Bottom of the lowest band, from local energies, in a simple cubic lattice with space group Pa3̄

A particle in the infinite continuum has H = −∇² + V, where

V = −2 C₁ − 1.5 C₂
C₁ = cos 2x + cos 2y + cos 2z
C₂ = cos(2x + y) − cos(2x − y) + cyclic

Lengths are in units of a/2π and energies of (2πħ/a)²/2m, for a cube of side a. Reciprocal vectors G = (h, j, l) have integer entries, and |G|² = h² + j² + l². Bound the least energy E₀, which is measured from V's mean. “+ cyclic” adds the two images, under x → y → z → x, of all the terms before it in its sum.

Bounds are rounded outwards (lower ones down, upper ones up). Percentages come from the printed numbers.

Term by term V ≥ −(2×3 + 1.5×6) = −15, and subdividing the cell proves V ≥ v = −6.92. To improve on E₀ ≥ −6.92, write H = (∇ + ∇S)†·(∇ + ∇S) + ε, with S real and periodic. Here ε = V + ∇²S − |∇S|² is the local energy of exp(−S). The first term is nonnegative and annihilates exp(−S), so min ε ≤ E₀ ≤ max ε (Barta).

Build S from C₁ and C₂. Each symmetrized wave C below has −∇²C = tC, so its coefficient in ∇Cᵢ·∇Cⱼ is that in CᵢCⱼ times (tᵢ + tⱼ − t)/2.

wave | t | size at most
C₁ | 4 | 3
C₂ | 5 | 6
C₃ = sin 2x cos y sin z + cyclic | 6 | 3
C₄ = cos(2x + 2y) + cos(2x − 2y) + cyclic | 8 | 6
C₅ = cos 2x sin 2y sin z + cyclic | 9 | 3
C₆ = cos(3x + 2z) − cos(3x − 2z) + cyclic | 13 | 6
C₇ = cos 3x sin y sin 2z + cyclic | 14 | 3
C₈ = cos 4x + cos 4y + cos 4z | 16 | 3
C₉ = cos(4x + y) − cos(4x − y) + cyclic | 17 | 6
C₁₀ = cos(4x + 2y) + cos(4x − 2y) + cyclic | 20 | 6

C₁² = 3/2 + C₄ + (1/2) C₈, so |∇C₁|² = 6 − 2 C₈
C₁C₂ = −(1/2) C₂ − 2 C₅ + (1/2) C₆ + (1/2) C₉, so ∇C₁·∇C₂ = −C₂ − C₆ − 2 C₉
C₂² = 3 − C₁ + 4 C₃ − 4 C₇ − C₈ + (1/2) C₁₀, so |∇C₂|² = 15 − 3 C₁ + 8 C₃ + 8 C₇ + 3 C₈ − (5/2) C₁₀

For S = s₁C₁ + s₂C₂, ε has mean −6 s₁² − 15 s₂², and its terms include C₁ times −2 − 4 s₁ + 3 s₂² and C₂ times −1.5 − 5 s₂ + 2 s₁s₂.

The coefficients −0.5 and −0.3 would make ∇²S cancel V. Tuned for a term-by-term estimate, S = −0.31 C₁ − 0.19 C₂ gives
ε = −1.1181 − 0.6517 C₁ − 0.4322 C₂ − 0.2888 C₃ + 0.1178 C₆ − 0.2888 C₇ + 0.0839 C₈ + 0.2356 C₉ + 0.09025 C₁₀.
The waves add up to at most 9.195 in size, so E₀ ≥ −10.32, which is no better than v.

Tuned for the true minimum, S = −0.3 C₁ − 0.18 C₂ gives
ε = −1.026 − 0.7028 C₁ − 0.492 C₂ − 0.2592 C₃ + 0.108 C₆ − 0.2592 C₇ + 0.0828 C₈ + 0.216 C₉ + 0.081 C₁₀.
Subdivision proves −2.94 ≤ ε ≤ 4.1 everywhere.

Since min ε is concave in S, it can be maximized numerically, and then proved by subdivision. The listed waves join S in order of their terms' sizes in the last ε above. The shortfall is measured from the upper end of −1.962 ≤ E₀ ≤ −1.961, which Ritz's method and a Schur complement give in 599 fully symmetric functions (the ground state is positive, so it has that symmetry).

waves in S | rounded coefficients of C₁, C₂ | E₀ ≥ | relative shortfall | time
C₁ and C₂ | −0.30, −0.18 | −2.94 | 50% | 0.2 s
+ C₃, C₉ | −0.36, −0.18 | −2.64 | 35% | 2.6 s
+ C₆, C₇, C₁₀ | −0.36, −0.21 | −2.38 | 21% | 0.6 s
+ C₄, C₅, C₈ | −0.38, −0.22 | −2.24 | 14% | 0.6 s
+ 10 more from the previous row's ε | −0.38, −0.22 | −2.12 | 8.1% | 1.1 s

The dual of the first row minimizes the energy over densities subject only to the uncertainty relation ⟨−∇²⟩ ≥ 4 ⟨C₁⟩²/⟨6 − 2 C₈⟩ and those for other mixtures of C₁ and C₂. These means are uncertified:

mean of | relaxed density | ground state
C₁ | 0.9 | 1.0
C₂ | 1.6 | 0.9
−∇² | 1.3 | 1.3

Second-order perturbation theory gives −2²×(3/2)/4 − 1.5²×3/5 ≈ −2.850, which is provably too low, by about 45% of |E₀|.